He⁺ in a spherical cavity with a harmonic potential: Temple and Lehmann bounds

In atomic units, H = −½∇² − 2/r + 0.125r² acts in the 3D continuum region r < 3, with ψ = 0 at r = 3. Enclose E, the second level with ℓ = 0. Levels are counted within that sector.

Bounds, including intermediate ones, are rounded outwards (lower ones down, upper ones up). Gaps and percentages come from the printed numbers.

If E < ρ ≤ E₃, the third level, then (H − E)(H − ρ) ≥ 0. That gives Temple's E ≥ ⟨H⟩ − variance/(ρ − ⟨H⟩) whenever ⟨H⟩ < ρ. The term 0.125r² is at least 0. Removing the wall at r = 3 lowers every level, to the Coulomb level n = 3, so E₃ ≥ −2²/(2·3²) ≥ −0.2223. A share 0.64 of the kinetic energy holds −2/r above its level n = 1, −2/0.64. The other 0.36 sees the empty cavity, whose third level exceeds 4.934, so E₃ ≥ 0.36·4.934 − 2/0.64 ≥ −1.349. The tangent 2/r ≤ (1/8)/r² + 8 turns the empty cavity's Bessel order 1/2 into 0. That function's third positive zero exceeds 8.653, so E₃ ≥ 8.653²/18 − 8 ≥ −3.841. For a higher floor, a polynomial with two nodes whose local energy Hψ/ψ is proved to exceed 2.93 shows that E₃ does too. Rounding down, take ρ = 2.9.

Put r = 3x and write the radial function as f(x). On 0 < x < 1,
  Hf = [−4x f″ − 8f′ − (48 − 81x³)f]/(72x).
The measure is x² dx, and f needs f(1) = 0. The first three basis functions are
  f₁ = 1 − x,  Hf₁ = −(5/9)/x + 2/3 + (9/8)x² − (9/8)x³
  f₂ = x − x²,  Hf₂ = −(1/9)/x − 1/3 + (2/3)x + (9/8)x³ − (9/8)x⁴
  f₃ = x² − x³,  Hf₃ = −1/3 + (2/3)x² + (9/8)x⁴ − (9/8)x⁵
i, j | ⟨fᵢ, fⱼ⟩ | ⟨fᵢ, Hfⱼ⟩ | ⟨Hfᵢ, Hfⱼ⟩
1, 1 | 1/30 | −199/7560 | 57293/725760
1, 2 | 1/60 | −379/60480 | 44287/1451520
2, 2 | 1/105 | 23/30240 | 11953/665280
1, 3 | 1/105 | −11/10080 | 11161/665280
2, 3 | 1/168 | 47/20160 | 13537/887040
3, 3 | 1/252 | 17/5544 | 283487/17297280

The 2×2 secular equation 16128ε² + 6688ε − 24097 = 0 has roots −1.4471 and 1.0325 (rounded up), so E ≤ 1.0325. Lehmann's vector, which maximizes the Temple bound, is near
  f = f₁ − 3f₂ = 1 − 4x + 3x²,
  Hf = −(2/9)/x + 5/3 − 2x + (9/8)x² − (9/2)x³ + (27/8)x⁴,
with ⟨H⟩ = 137/144 ≈ 0.95 and variance 2.118. Subtracting 2.118/1.95 ≈ 1.09 gives E ≥ −0.14.
The 3×3 secular equation 152064ε³ − 402432ε² − 915684ε + 524321 = 0 has roots −1.7909, 0.48742 and 3.9500 (rounded up), so E ≤ 0.48742. Lehmann's vector is near
  f = 2f₁ − 8f₂ + 5f₃ = 2 − 10x + 13x² − 5x³,
  Hf = −(2/9)/x + 7/3 − (16/3)x + (67/12)x² − (45/4)x³ + (117/8)x⁴ − (45/8)x⁵,
with ⟨H⟩ = 509/957 ≈ 0.532 and variance 0.3119. Subtracting 0.3119/2.368 ≈ 0.132 gives E ≥ 0.400.

More polynomials close the gap, which is given relative to Δ = E₃ − E ≈ 2.50:
functions | Ritz upper | Temple with Ritz's vector | Lehmann lower | gap/Δ | seconds
2 | 1.1 | −0.5 | −0.2 | 0.52 | 0.003
3 | 0.488 | 0.232 | 0.404 | 0.034 | 0.004
4 | 0.43494 | 0.43225 | 0.43413 | 3.2e-4 | 0.005
5 | 0.43490 | 0.43297 | 0.43470 | 8.0e-5 | 0.006
7 | 0.4347909 | 0.4347748 | 0.4347853 | 2.2e-6 | 0.01
9 | 0.4347905485 | 0.4347905417 | 0.4347905462 | 9.2e-10 | 0.01

The lower bound that each floor gives, with three functions:
floor | ρ | Lehmann
free atom | −0.2223 | no bound
shared kinetic energy | −1.349 | no bound
inverse-square tangent | −3.841 | no bound
local energy | 2.93 | 0.4059
At ρ = 2.9, raising the lower bound from 0.404 to 0.4347905462 closes 37% of the 3-function gap.

Local-energy bounds on the same level as the outer wall moves:
outer wall's r | lower | upper
2.1 | 1.5720 | 1.5721
2.7 | 0.6321 | 0.6322
3 | 0.4347 | 0.4348
3.9 | 0.2386 | 0.2387